Proving the ground-state spin of a seven-site cluster with 12 bonds as a site energy varies

The seven sites have one orbital each, and the 12 bonds are 1–2–…–7, 1–7, 2–5, 3–6, 3–7, 4–7 and 5–7. The Hamiltonian is H = −t Σ hᵢⱼ + U Σ nᵢ↑nᵢ↓ + V Σ (nᵢ − 1)(nⱼ − 1), where hᵢⱼ = Σσ (c†ᵢσ cⱼσ + h.c.) hops along a bond. Here t = 1, U = 6 and V = 1.5 on the bonds, so energies are in units of t.

Let H(λ) be this Hamiltonian with the energy of site 2 lowered by λ. E(S) is the finite model's lowest energy with five electrons and total spin S. Which spin is lowest at each point of 0 ≤ λ ≤ 1.5?

Lower bounds are rounded down, intervals where the spin is proved are rounded inwards, and those that contain a crossing outwards. Percentages come from the printed intervals.

Values on a grid prove nothing in between, but each E is a minimum of functions linear in λ, and so is concave. It therefore lies above the chord through any two lower bounds, between their points, and below the straight line ⟨H(λ)⟩ of any one trial state, whose slope is that state's occupation of the shifted sites, with a minus sign. The lower bounds below come from verified Cholesky factorizations (the numbers of multiplets are 490 for S = 1/2 and 224 for S = 3/2; 0.4 s in all), and the lines from the lowest state at each point, rounded upwards.

λ | E(1/2) ≥ | line above E(1/2) | E(3/2) ≥ | line above E(3/2) | other spins ≥
0 | −5.7853 | −5.7852 − 0.8601λ | −5.9368 | −5.9367 − 0.7041λ | −3.7304
0.5 | −6.2885 | −5.7517 − 1.0733λ | −6.3066 | −5.9202 − 0.7725λ | −4.0841
0.56 | −6.3532 | −5.7463 − 1.0834λ | −6.3532 | −5.9164 − 0.7797λ | −4.1287
1.5 | −7.4563 | −5.547 − 1.2727λ | −7.1604 | −5.6831 − 0.9848λ | −4.8774

The lines above E(3/2) from λ = 0 and 0.5 meet at λ ≈ 0.241228, at a height of −6.1065. The nearest rival chord, under E(1/2), is at −6.0281 there and clears both ends too, so S = 3/2 on that whole interval. The points were chosen one at a time, each near the middle of a long stretch that was still open. Using every interval's chords and the lines from its two ends, they decide this much:

point added | proved | share of the range left open
0 and 1.5 | S = 3/2 on (0, 0.36); S = 1/2 on (0.86, 1.5) | 33%
0.5 | S = 3/2 on (0, 0.545); S = 1/2 on (0.584, 1.5) | 2.6%
0.56 | S = 3/2 on (0, 0.5594); S = 1/2 on (0.5609, 1.5) | 0.10%

The quartet and the doublet cross somewhere in 0.5594 ≤ λ ≤ 0.5609. At λ = 0.56 their lines' slopes are −0.7797 and −1.0834, so raising λ favours the doublet.